An acceptor in a spherical valence band

The Luttinger parameters are γ₁ = 1 and γ₂ = γ₃ = 0.3. With spin-3/2 matrices J, in effective atomic units, H = 0.875p² − 0.3(p·J)² − 1/r. Enclose E, the lowest level with total angular momentum F = 7/2 and even parity, in the 3D continuum.

Bounds are rounded outwards (lower ones down, upper ones up), and each ε up to which W ≥ 0 is proved is rounded down. Gaps and percentages come from the printed numbers.

The bands' inverse masses are 0.4 and 1.6. The kinetic energy is ½p·Gp for a 12×12 matrix G, whose symmetric choice has eigenvalues −0.2 (×4), 1.3 (×6) and 2.5 (×2). The momenta commute, so 0.6iε_abc J_c can be added to G_ab for free, which makes them 0.4 (×10) and 4 (×2).

The kinetic energy is at least 0.2p², and the sector's lowest Coulomb level has n = 3, so E ≥ −1/(2·0.4·3²) ≥ −0.13889. From above, the trial function r² e^(−λr) with nℓ = 3d has ⟨H⟩ = (41/70)λ² − (1/3)λ, and λ = 0.28 gives E ≤ −0.04741.

To prove E ≥ ε, show that H − ε has no negative eigenvalue. For a share t of the kinetic energy, write H − ε = [t(p² + λ²)/2 − 1/r] + W. The bracket is diagonal in the Sturmians, which are Coulomb functions with the common exponent λ and ⟨1/r⟩ = 1. Its entries are tλn − 1, with n = radial nodes + ℓ + 1, so only the first few are negative. W is a sum of squares ‖Xψ‖². Projecting each Xψ on a few Sturmians can only lower it, and leaves a finite matrix (Bazley–Fox).

Take t = 0.39, λ = 0.67 and ε = −0.08754, so that W = ½p·(G − 0.39)p + 0.0000045. Drop the last term, which is positive. Let c₁ to c₈ be ψ's coefficients on (nℓ) = 3d, 4d, 5d, 5g, 6d, 6g, 7d, 7g. The bracket is nonnegative on all others, and on these it gives
  −0.2161c₁² + 0.0452c₂² + 0.3065c₃² + 0.3065c₄² + 0.5678c₅² + 0.5678c₆² + 0.8291c₇² + 0.8291c₈².
Projected on n ≤ 6, the term in p·(G − t)p adds
  0.7788(c₁ + 0.3844c₂ − 0.06385c₃ + 0.9445c₄ − 0.1251c₅ + 0.3584c₆ − 0.06256c₇ + 0.1401c₈)²
  + 0.8626(c₂ + 0.4016c₃ − 0.04925c₄ − 0.3255c₅ + 0.9325c₆ − 0.1628c₇ + 0.3645c₈)²
  + 0.7868(c₃ − 0.1226c₄ + 0.004468c₅ − 8.489e-4 c₆ − 0.4053c₇ + 0.9075c₈)²
  + 0.02516(c₄ + 0.2090c₆ − 0.04571c₈)²
  + 0.008595(c₅ − 0.1900c₆ + (2/3)c₇ − 0.4456c₈)²
  + 0.01886(c₆ + (√22/11)c₈)²
  + 0.003350(c₇)²
  + 0.01497(c₈)².
The sum has the diagonal 0.563, 1.02, 1.24, 1.04, 0.680, 1.44, 0.991, 1.63. Eliminating c₈ down to c₁ gives the pivots 1.63, 0.916, 1.36, 0.616, 1.00, 0.726, 0.390, 0.022. With no negative pivots, E ≥ −0.08754.

Now every square is projected on n ≤ N + 1. The upper bound is Rayleigh–Ritz's on n ≤ N, with its own λ, and both are checked in interval arithmetic.
N | functions | λ | t | lower | upper | gap/binding | seconds, given λ
3 | 1 | 0.65 | 0.398 | −0.0884 | −0.047 | 0.49 | 0.2
4 | 2 | 0.65 | 0.398 | −0.0862 | −0.047 | 0.46 | 0.1
5 | 4 | 0.65 | 0.398 | −0.08496 | −0.08450 | 0.0054 | 0.1
7 | 8 | 0.65 | 0.398 | −0.084872 | −0.084824 | 5.7e-4 | 0.1
9 | 12 | 0.65 | 0.398 | −0.0848579 | −0.0848481 | 1.2e-4 | 0.2
12 | 18 | 0.65 | 0.398 | −0.08485427 | −0.08485319 | 1.3e-5 | 0.2
16 | 26 | 1 | 0.16 | −0.084853533 | −0.084853455 | 9.2e-7 | 0.2
The binding energy obeys 0.084853455 ≤ −E ≤ 0.084853533, and relative gaps use its lower end. The earlier lower bounds fall short of the best upper one by 64% (heaviest mass) and 3.2% (the worked projection).

At N = 12 and λ = 0.65, a small t leaves more Sturmians with tλn < 1, and a large t makes W ≥ 0 fail sooner:
t | 1/(tλ) | W ≥ 0 is proved up to ε = | lower
0.04 | 38.5 | −0.00845 | none found
0.1 | 15.4 | −0.02113 | none found
0.2 | 7.69 | −0.04225 | −0.0848596
0.39 | 3.94 | −0.08239 | −0.08485442
0.398 | 3.87 | −0.08408 | −0.08485427

The best Ritz function's moments (uncertified), with the first trial's in brackets, are ⟨1/r⟩ ≈ 0.170 (0.0933), ⟨r⟩ ≈ 7.02 (12.5) and ⟨p²⟩ ≈ 0.382 (0.0784). The weights of ℓ = 2 and 4 are 0.5878 and 0.4122.

Other levels, bounded the same way:
sector | level | lower | upper | level − E ≥ | ≤
F = 3/2, even | 1 | −0.751483 | −0.751458 | −0.666630 | −0.666604
F = 3/2, odd | 1 | −0.290022 | −0.290007 | −0.205169 | −0.205153
F = 5/2, odd | 1 | −0.182937 | −0.182919 | −0.098084 | −0.098065

Varying a factor on γ₂ and γ₃:
factor | binding at least | at most
0.3 | 0.055151 | 0.055152
0.6 | 0.060567 | 0.060569
0.9 | 0.075771 | 0.075773
1 | 0.084853 | 0.084854